Cutting an open chain of 12 sites into fragments: lower bounds in the extended Hubbard model

The 12 sites have one orbital each, and the 11 bonds are 1–2–…–12. The Hamiltonian is H = −t Σ hᵢⱼ + U Σ nᵢ↑nᵢ↓ + V Σ (nᵢ − 1)(nⱼ − 1), where hᵢⱼ = Σσ (c†ᵢσ cⱼσ + h.c.) hops along a bond. Here t = 1, U = 8 and V = 3 on the bonds, so energies are in units of t.

We bound E₀, the lowest energy of this finite lattice model with six electrons, using interacting pieces of at most four sites.

Bounds are rounded outwards (lower ones down, upper ones up, after a tiny safety margin that can shift even round values). Gaps and percentages come from the printed numbers.

From above, the best determinant found, which breaks spin symmetry with |n↑ − n↓| up to 0.84, gives −4.406 and a Lanczos vector of spin 0 over 48,400 determinants gives E₀ ≤ −5.137, with a hopping energy of −7.67. For a lower bound, put xᵢ = nᵢ − 1 and qᵢ = xᵢ²/2. Since Σxᵢ = −6, the on-site terms equal 8Σqᵢ − 24, and any multiple μ(Σxᵢ + 6) can be subtracted. If H is cut into pieces, E₀ is at least the sum of their lowest eigenvalues, each taken over all electron numbers N and spins S (Anderson's bound).

Start with the stars (a site and its neighbours). A piece that lies inside a larger one is dropped. Each term is shared equally among those of the 10 pieces that contain it. Here μ = −7.2, which leaves a constant of 19.2. Like pieces share a row.

piece | how many | N, S | energy ≥
−h₁₂ − 0.5h₂₃ + 8q₁ + 4q₂ + (8/3)q₃ + 7.2x₁ + 3.6x₂ + 2.4x₃ + 3x₁x₂ + 1.5x₂x₃ | 2 | 1, 1/2 | −4.643
−0.5(h₂₃ + h₃₄) + 4q₂ + (8/3)(q₃ + q₄) + 3.6x₂ + 2.4(x₃ + x₄) + 1.5(x₂x₃ + x₃x₄) | 2 | 1, 1/2 | −2.919
−0.5(h₃₄ + h₄₅) + (8/3)(q₃ + q₄ + q₅) + 2.4(x₃ + x₄ + x₅) + 1.5(x₃x₄ + x₄x₅) | 6 | 2, 0 | −2.475

So E₀ ≥ 19.2 − 2×4.643 − 2×2.919 − 6×2.475 = −10.774. The pieces' ground states disagree: ⟨h₃₄⟩ is 0.51 in {2, 3, 4} but 1.31 in {3, 4, 5} (the symmetry-averaged trial state has 0.80), and ⟨q₃⟩ is 0.057 in {2, 3, 4} but 0.486 in {1, 2, 3} (the trial state has 0.331). Moving a little of a term to the piece where it contributes the higher energy raises the sum.

The next table tunes the shares, then adds a free-electron piece that spans the whole graph (its minimum is −Σ|one-electron levels|), and then lets overlapping pieces trade terms Sᵢ·Sⱼ, xᵢxⱼ and longer hops that cancel in the sum. Each entry has its own tuned μ.

pieces | how many | sites in each | equal | tuned | free piece | trades | gap/hopping energy | seconds
bonds | 11 | 2 | −11.08 | −11.01 | −10.25 | −10.25 | 67% | 1.1
stars | 10 | 3 | −10.73 | −6.34 | −6.34 | −6.33 | 16% | 0.8
connected sets of four | 9 | 4 | −8.95 | −5.91 | −5.91 | −5.86 | 9.4% | 1.9

For the connected sets of four, the three steps remove 80%, 0% and 1% of the equal shares' gap.

Here is a whole certificate on the connected sets of four, with the shares from the column “tuned” rounded. Here μ = −6.9, which leaves a constant of 17.4. Two pieces are left with no terms. Copies are images under the symmetry (1↔12, 2↔11, 3↔10, 4↔9, 5↔8, 6↔7). A piece's slack is its mean in the symmetry-averaged trial state less its bound.

piece | copies | N, S | energy ≥ | slack
−h₁₂ − 0.6h₂₃ + 8q₁ + 6.5q₂ + 3.3q₃ + 6.9x₁ + 6.05x₂ + 2.3x₃ + 3x₁x₂ + 2.2x₂x₃ | 2 | 2, 0 | −4.179 | 0.063
−0.4h₂₃ − h₃₄ − 0.55h₄₅ + 1.5q₂ + 4.7q₃ + 6.8q₄ + 2.05q₅ + 0.85x₂ + 4.6x₃ + 5.95x₄ + 1.75x₅ + 0.8x₂x₃ + 3x₃x₄ + 1.85x₄x₅ | 2 | 2, 0 | −3.813 | 0.154
−0.45h₄₅ − h₅₆ − 0.5h₆₇ + 1.2q₄ + 5.95q₅ + 6.5q₆ + 1.4q₇ + 0.95x₄ + 5.15x₅ + 5.6x₆ + 1.25x₇ + 1.15x₄x₅ + 3x₅x₆ + 1.5x₆x₇ | 2 | 2, 0 | −3.688 | 0.193
0.1(q₆ + q₇) + 0.05(x₆ + x₇) | 1 | tie, 0 to 2 electrons | −0.001 | 0.004

So E₀ ≥ 17.4 − 2×4.179 − 2×3.813 − 2×3.688 − 0.001 = −5.961. The slacks of all copies add up to 0.824, which is this certificate's gap, and 47% of that lies in the piece on {4, 5, 6, 7} and its image. The best entry in the table of all the cuts gives −5.86 ≤ E₀ ≤ −5.137.